Two-mode Rabi model with a Kerr term: can a converged truncation be trusted?

A doublet (σz = ±1, σ₊ = σ₋† = |↑⟩⟨↓|) couples to untruncated oscillators a and b. In units of a's quantum,
H = a†a + b†b + 6σz + 0.0002a†²a² + 0.96(ab + a†b†)(σ₊ + σ₋).
Among the states that H connects to |1,0,↓⟩ (one quantum in a, none in b), the lowest level seems to settle when a few are kept. Is that plateau the sector's ground energy?

Bounds are rounded outwards (lower ones down, upper ones up). Gaps and percentages come from the printed numbers, and the percentage for the plateau is rounded up.

abσ₊ annihilates |1,0,↓⟩, and a†b†σ₊ and a†b†σ₋ alternately generate |1,0,↓⟩, |2,1,↑⟩, |3,2,↓⟩, |4,3,↑⟩, |5,4,↓⟩, …. In this chain d(n) = ⟨n|H|n⟩ and β(n) = ⟨n−1|H|n⟩², counting sites from 0.
|2j+1,2j,↓⟩: d(2j) = (2j+1) + 2j − 6 + 0.0002(2j+1)(2j) = 0.0008j² + 4.0004j − 5, β(2j) = 0.9216(2j+1)(2j).
|2j+2,2j+1,↑⟩: d(2j+1) = (2j+2) + (2j+1) + 6 + 0.0002(2j+2)(2j+1) = 0.0008j² + 4.0012j + 9.0004, β(2j+1) = 0.9216(2j+2)(2j+1).
Thus d = −5, 9.0004, −0.9988, 13.0024, 3.004, 17.006, 7.0084, 21.0112, … and β = 0, 1.8432, 5.5296, 11.0592, 18.432, 27.648, 38.7072, 51.6096, ….

Cut after sites 1, 2, 3, 4, 6 and 8, the chain gives the upper bounds −5.1304381, −5.1438845, −5.1464706, −5.1469213, −5.1470410 and −5.1470474.

Further along, a flat wave of alternating sign has about this energy:
n | (d(n) + d(n+1))/2 | β(n+1) | β(n+2) | mean d minus both √β
2 | 6.0018 | 11.0592 | 18.432 | −1.62
4 | 10.005 | 27.648 | 38.7072 | −1.47
10 | 22.0242 | 121.6512 | 143.7696 | −0.996
20 | 42.0882 | 425.7792 | 466.3296 | −0.141
40 | 82.3362 | 1586.9952 | 1664.4096 | 1.70
100 | 204.0402 | 9494.3232 | 9682.3296 | 8.20
200 | 410.0802 | 37418.8032 | 37791.1296 | 22.2
400 | 834.1602 | 148563.7632 | 149304.7296 | 62.3

For any weight q > 0, a link can lower the energy by at most qψ(n)² + (β/q)ψ(n−1)², by a completed square. So H ≥ diag R, with R(n) = d(n) − q(n) − β(n+1)/q(n+1) and q(0) = 0. The weights q(2j) = 0.9(2j+1) and q(2j+1) = 2j+2 give, for n ≥ 1,
R(2j) = 0.0008j² + 4.0004j − 5 − 0.9(2j+1) − 0.9216(2j+1) = 0.0008j² + 0.3572j − 6.8216,
R(2j+1) = 0.0008j² + 4.0012j + 9.0004 − (2j+2) − 1.024(2j+2) = 0.0008j² − 0.0468j + 4.9524.
So the lowest energy is E ≥ R(2) = −6.4636.

Now keep up to 10 sites exact. Beyond site 9, R(n) ≥ R(10) = −5.0156 ≥ x = −5.14706, so there the pivots of H − x, eliminated inwards by p(n) = d(n) − x − β(n+1)/p(n+1), are at least q(n). From q(10) = 9.9, rounding down:
p(9): 30.16506 − 101.376/9.9 → 19.92506
p(8): 16.16146 − 82.944/19.92506 → 11.99866
p(7): 26.15826 − 66.3552/11.99866 → 20.62804
p(6): 12.15546 − 51.6096/20.62804 → 9.65354
p(5): 22.15306 − 38.7072/9.65354 → 18.14342
p(4): 8.15106 − 27.648/18.14342 → 6.6272
p(3): 18.14946 − 18.432/6.6272 → 15.36819
p(2): 4.14826 − 11.0592/15.36819 → 3.42864
p(1): 14.14746 − 5.5296/3.42864 → 12.53469
p(0): 0.14706 − 1.8432/12.53469 → 0.00001
All are positive, so E ≥ −5.14706. Each row below is a separate certificate, whose pivots keep more digits than the worked ones. With S = d(0) − E ≈ 0.147:
last site kept | lower (pivots) | upper (chain cut there) | gap/S | time
1 | −6.47 (tail) | −5.13 | 9.1 | 4 ms
2 | −6.11 (tail) | −5.14 | 6.6 | 4 ms
4 | −5.75 (tail) | −5.14 | 4.1 | 4 ms
5 | −5.75 (tail) | −5.14 | 4.1 | 4 ms
7 | −5.38 (tail) | −5.14 | 1.6 | 4 ms
9 | −5.14704808 | −5.14704782 | 1.8e-6 | 5 ms
(tail): set by the least R further out.

So the plateau is the lowest level, to within 0.0005% of S. The last trial state peaks on site 0, |1,0,↓⟩, with ⟨a†a⟩ ≈ 1.02, ⟨b†b⟩ ≈ 0.0236 and ⟨σz⟩ ≈ −0.976 (uncertified). The first bound is short by 896% of S.